Two strictly correlated electrons in a Gaussian cloud with a super-Gaussian core

In continuous three-dimensional space, two electrons have a density ρ that is the sum of a part ∝ exp(−r³), holding 0.5, and a part ∝ exp(−r²/25), holding 1.5. Pairs at distance d repel with w = 1/d. V is the least mean repulsion of any plan, a joint distribution of the two positions with density ρ.

Bounds on the repulsion are rounded outwards (lower ones down, upper ones up). Gaps come from the printed numbers.

The distance is at most r₁ + r₂, with equality on opposite sides of the centre. Its mean is therefore at most ∫rρ ≈ 0.5·0.8930 + 1.5·5.642 ≈ 8.910, and as w is falling and convex, V ≥ w(∫rρ) ≥ 0.112. Placing the second electron at −r₁ gives V ≤ ∫ρ/(4r) ≤ 0.254. Convexity also makes it best to match small radii with large ones, since swapping partners brings two distances closer together whenever one pair has both larger radii. With N(r) the mean number within r, the optimal plan has N(r₁) = t and N(r₂) = 2 − t, for t uniform in (0, 1). The two radii meet at r = 4.43.

To bound its energy, cut t into K equal slices. Since w is convex, a pair's mean repulsion in a slice is at least w at its mean distance (Jensen), and at most the chord of w there, drawn across all distances that the positions' ranges allow (w at the least, if they are unbounded). For K = 5, with the chords from unrounded radii:
t | inner radius | outer radius | mean distance | repulsion ≥ | ≤
0 to 0.2 | 0 to 0.792 | 8.36 to ∞ | 0.5729 + 9.813 | 0.0962 | 0.1197
0.2 to 0.4 | 0.792 to 1.14 | 7.03 to 8.36 | 0.960 + 7.64 | 0.1162 | 0.1174
0.4 to 0.6 | 1.14 to 2.33 | 6.07 to 7.03 | 1.559 + 6.532 | 0.1235 | 0.1257
0.6 to 0.8 | 2.33 to 3.54 | 5.24 to 6.07 | 2.99 + 5.65 | 0.1157 | 0.1175
0.8 to 1 | 3.54 to 4.43 | 4.43 to 5.24 | 4.00 + 4.83 | 0.1132 | 0.1143

Averaging over the slices, with the last upper bound standing for V in gap/V:
K | V ≥ | V ≤ | gap/V | time
1 | 0.112 | 0.226 | 101% | <0.01 s
2 | 0.1123 | 0.1405 | 25% | <0.01 s
5 | 0.11296 | 0.11892 | 5.3% | 0.01 s
20 | 0.11322 | 0.11395 | 0.64% | 0.03 s
100 | 0.113258 | 0.113337 | 0.070% | 0.2 s
500 | 0.1132620 | 0.1132721 | 0.0089% | 0.9 s

The dual certificate is the Kantorovich potential u, with u′(r) = w′(r + f), where f is the partner's radius, and u(∞) = 0. Then u(r₁) + u(r₂) − w(d) is greatest on the plan, where it equals 0.226, so V = ∫ρu − 0.226. Uncertified values:
r | N(r) | f | w(r + f) | u(r) | u(f)
0.27 | 0.010 | 12.4 | 0.079 | 0.225 | 0.080
0.47 | 0.050 | 10.4 | 0.092 | 0.223 | 0.094
0.7 | 0.148 | 8.86 | 0.105 | 0.221 | 0.110
0.96 | 0.301 | 7.61 | 0.117 | 0.218 | 0.125
1.3 | 0.463 | 6.70 | 0.125 | 0.213 | 0.138
2.3 | 0.597 | 6.08 | 0.119 | 0.197 | 0.148
3.3 | 0.751 | 5.43 | 0.115 | 0.184 | 0.156
4 | 0.899 | 4.84 | 0.113 | 0.175 | 0.164
4.6 | 1.042 | 4.25 | 0.113 | 0.167 | 0.172
5.6 | 1.289 | 3.08 | 0.115 | 0.154 | 0.187
7 | 1.595 | 1.15 | 0.123 | 0.134 | 0.215
8.8 | 1.846 | 0.710 | 0.105 | 0.110 | 0.221